First stop band for sound in a laminate of five layers

Longitudinal waves cross an infinite laminate of period 1, obeying −(p u′)′ = λ w u with λ = (2πν)². Its layers have thicknesses d = 0.05, 0.2, 0.15, 0.3 and 0.3, moduli p = 50, 1, 2, 4 and 10, and densities w = 5, 2, 5, 5 and 1.5. Bound the frequencies ν₁ and ν₂ at the edges of the first gap.

Bounds are rounded outwards (lower ones down, upper ones up). Percentages come from the printed numbers, and those after “at least” are rounded down.

The edges are the two lowest antiperiodic eigenvalues λⱼ = 1/xⱼ, and by Hadamard's theorem the period's transfer matrix has (2 + tr T)/4 = Π(1 − λxⱼ). A layer with r = d/p, m = wd and φ² = λrm multiplies (u, pu′) by [[cos φ, r sin φ/φ], [−λm sin φ/φ, cos φ]]. The running product T is a power series with exact rational coefficients, shown here cut short and rounded:

through layer | r | m | T₁₁ | T₁₂ | T₂₁ | T₂₂
1 | 0.001 | 0.25 | 1 − 0.000125λ + 2.6042×10⁻⁹λ² | 0.001 − 4.1667×10⁻⁸λ | −0.25λ + 1.0417×10⁻⁵λ² | 1 − 0.000125λ + 2.6042×10⁻⁹λ²
2 | 0.2 | 0.4 | 1 − 0.090125λ + 0.00094042λ² | 0.201 − 0.0027317λ | −0.65λ + 0.015394λ² | 1 − 0.040525λ + 0.00027702λ²
3 | 0.075 | 0.75 | 1 − 0.167λ + 0.0052186λ² | 0.276 − 0.012127λ | −1.4λ + 0.1083λ² | 1 − 0.2194λ + 0.0050107λ²
4 | 0.075 | 1.5 | 1 − 0.32825λ + 0.025231λ² | 0.351 − 0.045514λ | −2.9λ + 0.465675λ² | 1 − 0.68965λ + 0.043833λ²
5 | 0.03 | 0.45 | 1 − 0.422λ + 0.041620λ² | 0.381 − 0.068640λ | −3.35λ + 0.633975λ² | 1 − 0.85435λ + 0.069332λ²

The full, unrounded product has
(2 + tr T)/4 ≈ 1 − 0.3190875 λ + 0.02773805 λ² − 0.0009472199 λ³ + 1.722252×10⁻⁵ λ⁴ − 1.940608×10⁻⁷ λ⁵ + …

The xⱼ are the Green's operator's eigenvalues, all positive, and Newton's identities give its traces sₙ = Σ xⱼⁿ:
s₁ = Σr Σm/4 = 0.381×3.35/4 = 0.3190875
s₂ ≈ 0.3190875 s₁ − 0.02773805 × 2 ≈ 0.04634073
s₃ ≈ 0.3190875 s₂ − 0.02773805 s₁ + 0.0009472199 × 3 ≈ 0.008777542
s₄ ≈ 0.3190875 s₃ − 0.02773805 s₂ + 0.0009472199 s₁ − 1.722252×10⁻⁵ × 4 ≈ 0.001748758
s₅ ≈ 0.3190875 s₄ − 0.02773805 s₃ + 0.0009472199 s₂ − 1.722252×10⁻⁵ s₁ + 1.940608×10⁻⁷ × 5 ≈ 0.0003539046

Since x₁ ≤ s₁, ν₁ ≥ 0.281 (Lyapunov, Krein). The ratio sₙ/sₙ₋₁ bounds x₁ from below, being a weighted mean of the xⱼ. Likewise the roots of (s₃ − xs₂)(s₅ − xs₄) = (s₄ − xs₃)² are Ritz values, and bound x₁ and x₂ from below. From these s₂ to s₅, x² − 0.263029x + 0.0120842 ≈ 0, so x₁ ≥ 0.20370 and x₂ ≥ 0.0593. Each leaves less of s₅ for the other: x₁⁵ + x₂⁵ ≤ s₅, with x₂ ≤ x₁, gives x₁ ≤ 0.20399 and x₂ ≤ 0.0796. The exact traces confirm all four. Without rounding, in terms of ν = 1/(2π√x), and ending at other traces, against a true gap of about 0.2646 (uncertified, from the roots of 2 + tr T):

last trace | ν₁ | ν₂ | share of the gap proved
1 | ≥ 0.281 | ≥ 0.398 | none
2 | [0.343, 0.418] | ≥ 0.407 | none
3 | [0.350, 0.366] | ≥ 0.449 | 31.4%
4 | [0.3519, 0.3550] | [0.495, 0.913] | 52.9%
5 | [0.35238, 0.35263] | [0.565, 0.654] | 80.3%
6 | [0.352441, 0.352457] | [0.603, 0.624] | 94.7%
7 | [0.3524451, 0.3524461] | [0.6143, 0.6182] | 99.0%
8 | [0.3524453, 0.3524455] | [0.61652, 0.61726] | 99.8%
9 | [0.3524453, 0.3524454] | [0.61694, 0.61709] | 99.96%

Nine traces take 36 ms and forbid 0.3524454 < ν < 0.61694, a band 55% as wide as its central frequency. By their upper bounds, the two edges supply at least 63% and 20% of s₁, and 96% and 3.3% of s₃. The travel time is Σ√(rm) ≈ 0.01581 + 0.2828 + 0.2372 + 0.3354 + 0.1162, so Bragg's condition gives ν ≈ 0.506, inside the gap.